A renormalized lower bound for a spin-½ chain with XXZ, XZX, ZX and X terms

Each site n ∈ ℤ has a spin ½, with Pauli matrices Xₙ, Yₙ, Zₙ, and

H = Σₙ [XₙXₙ₊₁Zₙ₊₂ − 0.25 XₙZₙ₊₁Xₙ₊₂ + 1.5 ZₙXₙ₊₁ − Xₙ].

Bound the ground-state energy per site, e, by consistent marginals that a matrix-product tensor compresses.

Bounds are rounded outwards (lower ones down, upper ones up). Gaps come from the printed numbers.

Take the matrix-product state with A(↑) = [[5, −3], [3, 3]] and A(↓) = [[10, 2], [−2, 1]]. On the entries 11, 12, 22 of a symmetric M, its transfer map M → ΣAMAᵀ is [[125, 10, 13], [−5, 12, −7], [13, 14, 10]], with leading eigenvalue 125.87. Contracting with the left and right fixed points [[0.904, 0.046], [0.046, 0.096]] and [[0.904, −0.046], [−0.046, 0.096]] (shown rounded) gives ⟨XₙXₙ₊₁Zₙ₊₂⟩ = −0.43398, ⟨XₙZₙ₊₁Xₙ₊₂⟩ = −0.51489, ⟨ZₙXₙ₊₁⟩ = −0.52775 and ⟨Xₙ⟩ = 0.80047, so e ≤ −1.8973. Bond dimension χ = 32 gives e ≤ −1.905281. The best product state found has −1.812835, which puts the correlation energy at about 0.092446. Gaps to −1.905281, in brackets below, are fractions of that.

Minimizing the energy over density matrices of a window whose left and right marginals agree gives e ≥ −2.050 on 3 sites (157%), −1.923 on 4 (19%), −1.9098 on 5 (4.9%), −1.9093 on 6 (4.3%) and −1.90557 on 7 (0.31%), the last in 3 s.

Beyond six sites, keep only ω = (1⊗W⊗1)ρ(1⊗W⊗1)ᵀ, of side 4χ², where W sends the inner spins to the product of their matrices: ↑↑ → [[16, −24], [24, 0]], ↑↓ → [[56, 7], [24, 9]], ↓↑ → [[56, −24], [−7, 9]], ↓↓ → [[96, 22], [−22, −3]], and so on. If R and L multiply in one more spin's matrix on the right and on the left, the next length's ω′ ⪰ 0 has tr_right ω′ = (1⊗R)ω(1⊗R)ᵀ and tr_left ω′ = (L⊗1)ω(L⊗1)ᵀ. The true state meets all these conditions whatever the tensor, so each entry below is a lower bound on e. A column ends when it stalls, closes the gap or grows costly.

sites | side of ρ | the tensor above | a χ = 3 tensor with energy −1.9040 | a χ = 4 tensor with energy −1.905195
8 | 256 | −1.90589 (0.66%), 0.3 s | −1.90553 (0.27%), 1 s | −1.90548 (0.22%), 4 s
12 | 4096 | −1.90587 (0.64%), 0.6 s | −1.905336 (0.059%), 2 s | −1.905307 (0.028%), 17 s
16 | 65536 | −1.90587 (0.64%), 0.8 s | −1.905331 (0.054%), 2 s | −1.905298 (0.018%), 25 s
24 | 2²⁴ | not run | −1.905331 (0.054%), 5 s | −1.905298 (0.018%), 50 s

Compression leaves a gap of 0.000017 at best in this table, 17 times smaller than the 0.000289 of seven full sites. A random χ = 2 tensor gives −1.9085 (3.5%) on 12 sites. Altogether −1.905298 ≤ e ≤ −1.905281. The lower bound comes from the table's entry for 24 sites and χ = 4, and the upper from the state with χ = 32, by separate certificates that are not printed.

uncertified mean | optimum on 24 sites, χ = 4 | a trial state of large χ
XₙXₙ₊₁Zₙ₊₂ | −0.4488 | −0.4488
XₙZₙ₊₁Xₙ₊₂ | −0.5215 | −0.5215
ZₙXₙ₊₁ | −0.5338 | −0.5338
Xₙ | 0.7861 | 0.7861